Temple's bound for H₆⁵⁺ as a piece of the simple cubic lattice

Nuclei 1–6, each of charge 1, are fixed at (0,0,0), (0,0,1), (1,0,1), (1,1,0), (1,1,1) and (2,1,1), in units of 2.5. An electron in ℝ³, at distances r₁, …, r₆ from them, has H = −½Δ − 1/r₁ − … − 1/r₆ in atomic units. We enclose its ground energy E from a trial function's mean ⟨H⟩ and variance σ².

Bounds are rounded outwards (lower ones down, upper ones up), and gaps come from the printed numbers. Each basis's ⟨H⟩ and Eckart's numerator are rounded up, and ρ and Eckart's denominator down.

The point group is C₁, and no two sites are equivalent. The distances, which the sums use unrounded, are
site | to 1 | to 2 | to 3 | to 4 | to 5 | to 6 | others' charge/distance, summed | ⟨H⟩ in its 1s orbital
1 | 0 | 2.5 | 3.54 | 3.54 | 4.33 | 6.12 | 1.36 | −1.85
2 | 2.5 | 0 | 2.5 | 4.33 | 3.54 | 5.59 | 1.49 | −1.97
3 | 3.54 | 2.5 | 0 | 3.54 | 2.5 | 3.54 | 1.65 | −2.13
4 | 3.54 | 4.33 | 3.54 | 0 | 2.5 | 3.54 | 1.48 | −1.97
5 | 4.33 | 3.54 | 2.5 | 2.5 | 0 | 2.5 | 1.71 | −2.18
6 | 6.12 | 5.59 | 3.54 | 3.54 | 2.5 | 0 | 1.31 | −1.80

If ρ is at most the next level, then ⟨(H−E)(H−ρ)⟩ ≥ 0, so E ≥ ⟨H⟩ − σ²/(ρ − ⟨H⟩) once ⟨H⟩ < ρ. Birman–Schwinger with N Sturmian shells on each of the 6 sites and a bounded tail certifies these floors under the first three levels:
N | lowest | second | third | time
2 | −3.60 | −3.58 | −3.56 | 40 ms
4 | −2.48 | −2.30 | −2.17 | 80 ms
6 | −2.40 | −2.14 | −1.99 | 0.4 s
8 | −2.379 | −2.105 | −1.960 | 2.9 s
So take ρ = −2.11.

As a first trial function u, add up
e^(−0.8r₁²);
4e^(−0.8r₂²);
e^(−0.1r₃²) + 8e^(−0.8r₃²);
4e^(−0.8r₄²);
e^(−0.1r₅²) + 10e^(−0.8r₅²);
2e^(−0.8r₆²).
With T = −½Δ and V = T − H, normalized u has ⟨T⟩ = 0.534, ⟨V⟩ = 2.774, ‖Tu‖² = 0.9307, 2⟨Tu,Vu⟩ = 3.9862 and ⟨V²⟩ = 8.6495. So ⟨H⟩ is in [−2.240, −2.239] and σ² = ‖Hu‖² − ⟨H⟩² ≈ 0.9307 − 3.9862 + 8.6495 − 5.0171, from unrounded integrals, is at most 0.577, which gives E ≥ −2.240 − 0.577/0.129 ≥ −6.72.

Now give each site Gaussians with exponents 0.02×2.5ʲ, j = 0–31 for s, 1–10 for p, 1–6 for d and 2–4 for f; the interval integrals take 28 s. Temple uses the Ritz vector, and Lehmann's bound is Temple's maximized over the basis, which grows in j or in angular momentum, whichever gives the smaller σ². The split is the percentage of σ² within 0.12 of a site, from 0.12 to 1.2, and beyond 1.2 (uncertified).
basis | size | ⟨H⟩ | σ² ≤ | split | Temple | Lehmann | its gap/(−E)
s, j≤3 | 24 | −2.267 | 0.374 | 31/50/19 | −4.65 | −4.54 | 96%
s, j≤6 | 42 | −2.320 | 0.279 | 68/19/13 | −3.65 | −3.50 | 50%
s, j≤10 | 66 | −2.322 | 0.107 | 43/22/35 | −2.83 | −2.79 | 20%
sp, j≤10 | 246 | −2.367 | 0.0448 | 90/3/7 | −2.55 | −2.53 | 6.9%
sp, j≤15 | 276 | −2.3671 | 0.00854 | 49/13/38 | −2.401 | −2.399 | 1.3%
spd, j≤15 | 456 | −2.3688 | 0.00448 | 95/1/4 | −2.387 | −2.386 | 0.73%
spd, j≤20 | 486 | −2.36887 | 0.000678 | 63/9/28 | −2.3715 | −2.3714 | 0.11%
spd, j≤25 | 516 | −2.36887 | 0.000299 | 16/21/63 | −2.3701 | −2.3700 | 0.048%
spdf, j≤25 | 642 | −2.368936 | 7.56×10⁻⁵ | 61/17/22 | −2.36923 | −2.36920 | 0.011%
spdf, j≤31 | 678 | −2.368936 | 3.49×10⁻⁵ | 16/38/46 | −2.36908 | −2.36905 | 0.0048%
In the last row Temple's bound is 3.49×10⁻⁵/0.259 ≈ 0.00013 under ⟨H⟩, and beats the Sturmian floor −2.379.

Raising the top exponent from 18626 to 1.8×10⁶ divides σ² by 6.6 and lifts Temple's bound by 0.016, while the unrounded ⟨H⟩ moves by 9×10⁻⁹. A missing cusp costs variance in proportion to (charge × ψ)² at the site. The best ψ has |ψ| = 0.076 at {1}, |ψ| = 0.15 at {2}, |ψ| = 0.32 at {3}, |ψ| = 0.17 at {4}, |ψ| = 0.39 at {5} and |ψ| = 0.092 at {6}, which, counting every site, predicts shares of 2%, 7%, 32%, 9%, 47% and 3% (rounded to total 100%); within 0.12 of the sites, the row spd, j≤15 has 2%, 7%, 32%, 9%, 47% and 3%.

Leaving out some of the 678 functions moves the two unrounded bounds as follows:
left out | ⟨H⟩ rises by | Lehmann falls by
j>10 | 7.9×10⁻⁶ | 0.14
exponents up to 0.05 | 2.3×10⁻⁷ | 3.8×10⁻⁶
p | 0.0018 | 0.031
d | 0.0011 | 0.0086
f | 5.7×10⁻⁵ | 0.00072
those on {1} | 0.00094 | 0.0025
those on {2} | 0.0030 | 0.0045
those on {3} | 0.014 | 0.040
those on {4} | 0.0040 | 0.013
those on {5} | 0.019 | 0.037
those on {6} | 0.0012 | 0.0053

The second level's floor from N = 2, −3.58, is under E itself and can't serve as ρ. With ρ = −2.3 from N = 4, Temple's last gap would be 0.00051 in place of 0.00013. Lehmann's method with two levels under ρ = −1.96 gives E ≥ −2.36901. Its floor for the second level, with the second Ritz value, puts that level in [−2.08852, −2.08831], which is [0.28041, 0.28070] above E. By Eckart's inequality, at most (⟨H⟩ − E)/(ρ − E) ≤ 7.4×10⁻⁵/0.259 ≤ 0.00029 of the last Ritz vector's squared norm lies outside the true state. Altogether −2.36901 ≤ E ≤ −2.368936.